Sharing the kinetic energy among the terms of the potential 10 ln r + 0.25√r + r² in two dimensions

In the continuum in two dimensions, H = −∇² + V(r) (ħ = 1, mass ½), with V(r) = 10 ln r + 0.25√r + r². Bound the lowest level E for |m| = 1, |m| = 2 and |m| = 4 by splitting H into three one-term problems. Errors, in brackets, are relative to the kinetic energy.

Bounds are rounded outwards (lower ones down, upper ones up), and the scaled levels ε are rounded down. Errors come from the printed numbers.

Give each term a share x of T = −∇². The lowest level of a sum is at least the sum of the lowest levels, which by scaling are 10[ε − ½ ln(10/x)] for 10 ln r, 0.25^(4/5) x^(1/5) ε for 0.25√r and √x ε for r². Each ε is the level for coefficients of unit size. It depends on λ, where the centrifugal term is (λ² − ¼)/r². For r², ε = 2 + 2λ. Validated node counts bound ε from below in the other cases. The best shares make ⟨T⟩ equal in the pieces' own ground states. Next, λ²/r² can have its own shares y, so that a piece's kinetic part is proportional to x(−d²/dr² − 1/(4r²)) + yλ²/r², and its own λ is λ√(y/x). The best y make the pieces agree on ⟨1/r²⟩ too. Moments are uncertified, as is a piece's slack, which is its energy in the true state minus its lowest level. Errors are measured from the middle of the true level's interval.

For |m| = 1, λ = 1, and the true level has 3.342016 < E < 3.342017, ⟨T⟩ ≈ 5.77 and ⟨1/r²⟩ ≈ 3.28. With ε = 1.38618, 2.08626 and 4, equal shares give −3.144 + 0.552 + 2.309, or E ≥ −0.29 (63%), and ⟨T⟩ ≈ 15.0, 0.331 and 3.46. Shares 0.86958, 0.00942 and 0.121 give 1.6501 + 0.2707 + 1.3914, or E ≥ 3.312 (0.52%), with ⟨T⟩ ≈ 5.75, 5.75 and 5.75, and ⟨1/r²⟩ ≈ 3.34, 3.18 and 2.87. With both kinds of share:
term | x | y | own λ | ε | level | ⟨1/r²⟩ | share of slack
10 ln r | 0.83 | 0.89834 | 1.0404 | 1.40933 | 1.6487 | 3.28 | 20%
0.25√r | 0.01 | 0.00886 | 0.94128 | 2.0589 | 0.2704 | 3.28 | under 1%
r² | 0.16 | 0.0928 | 0.76158 | 3.52315 | 1.4093 | 3.28 | 80%
This sums to E ≥ 3.328 (0.24%), so y removes 53% of the error. The radial function r exp(−½(r/b)²) has ⟨H⟩ ≈ 2/b² + 2.11392 + 10 ln b + 0.283251√b + 2b². At b = 0.59 that is 5.745 − 3.162 + 0.218 + 0.696, so E ≤ 3.50 (2.7%). The radial function r exp(−½(r/b)^1.5) has ⟨H⟩ ≈ 1.0386412/b² + 5.21177 + 10 ln b + 0.33232√b + 3.987836b². At b = 0.424 that is 5.777419 − 3.368448 + 0.216391 + 0.716917, so E ≤ 3.34228 (0.0046%).

For |m| = 2, λ = 2, and the true level has 8.800902 < E < 8.800903, ⟨T⟩ ≈ 6.48 and ⟨1/r²⟩ ≈ 1.16. With ε = 1.84437, 2.48857 and 6, equal shares give 1.438 + 0.659 + 3.464, or E ≥ 5.56 (50%), and ⟨T⟩ ≈ 15.0, 0.395 and 5.20. Shares 0.7739, 0.0101 and 0.216 give 5.6492 + 0.3275 + 2.7885, or E ≥ 8.765 (0.55%), with ⟨T⟩ ≈ 6.46, 6.48 and 6.45, and ⟨1/r²⟩ ≈ 1.19, 1.16 and 1.08. With both kinds of share:
term | x | y | own λ | ε | level | ⟨1/r²⟩
10 ln r | 0.689 | 0.8061 | 2.1633 | 1.90272 | 5.65170 | 1.16
0.25√r | 0.011 | 0.0099 | 1.8974 | 2.4517 | 0.32817 | 1.16
r² | 0.3 | 0.184 | 1.5663 | 5.13262 | 2.81125 | 1.17
This sums to E ≥ 8.7911 (0.15%), so y removes 73% of the error. The radial function r² exp(−½(r/b)^1.6) has ⟨H⟩ ≈ 1.683094/b² + 7.390859 + 10 ln b + 0.367037√b + 5.4261955b². At b = 0.51 that is 6.470950 + 0.657413 + 0.262117 + 1.411353, so E ≤ 8.80184 (0.014%).

For |m| = 4, λ = 4, and the true level has 16.585221 < E < 16.585222, ⟨T⟩ ≈ 8.16 and ⟨1/r²⟩ ≈ 0.423. With ε = 2.39627, 3.08742 and 10, equal shares give 6.957 + 0.818 + 5.774, or E ≥ 13.54 (37%), and ⟨T⟩ ≈ 15.0, 0.491 and 8.66. Shares 0.61406, 0.00994 and 0.376 give 10.0115 + 0.4050 + 6.1319, or E ≥ 16.548 (0.46%), with ⟨T⟩ ≈ 8.14, 8.15 and 8.15, and ⟨1/r²⟩ ≈ 0.432, 0.425 and 0.408. With both kinds of share:
term | x | y | own λ | ε | level | ⟨1/r²⟩
10 ln r | 0.48 | 0.64 | 4.6188 | 2.51965 | 10.01373 | 0.423
0.25√r | 0.0094 | 0.01 | 4.1257 | 3.11952 | 0.40464 | 0.424
r² | 0.5106 | 0.35 | 3.3117 | 8.62343 | 6.16198 | 0.423
This sums to E ≥ 16.5803 (0.060%), so y removes 87% of the error. The radial function r⁴ exp(−½(r/b)^1.7) has ⟨H⟩ ≈ 3.071303/b² + 9.90915 + 10 ln b + 0.413555√b + 8.179606b². At b = 0.614 that is 8.146779 + 5.031546 + 0.324054 + 3.083679, so E ≤ 16.58606 (0.010%).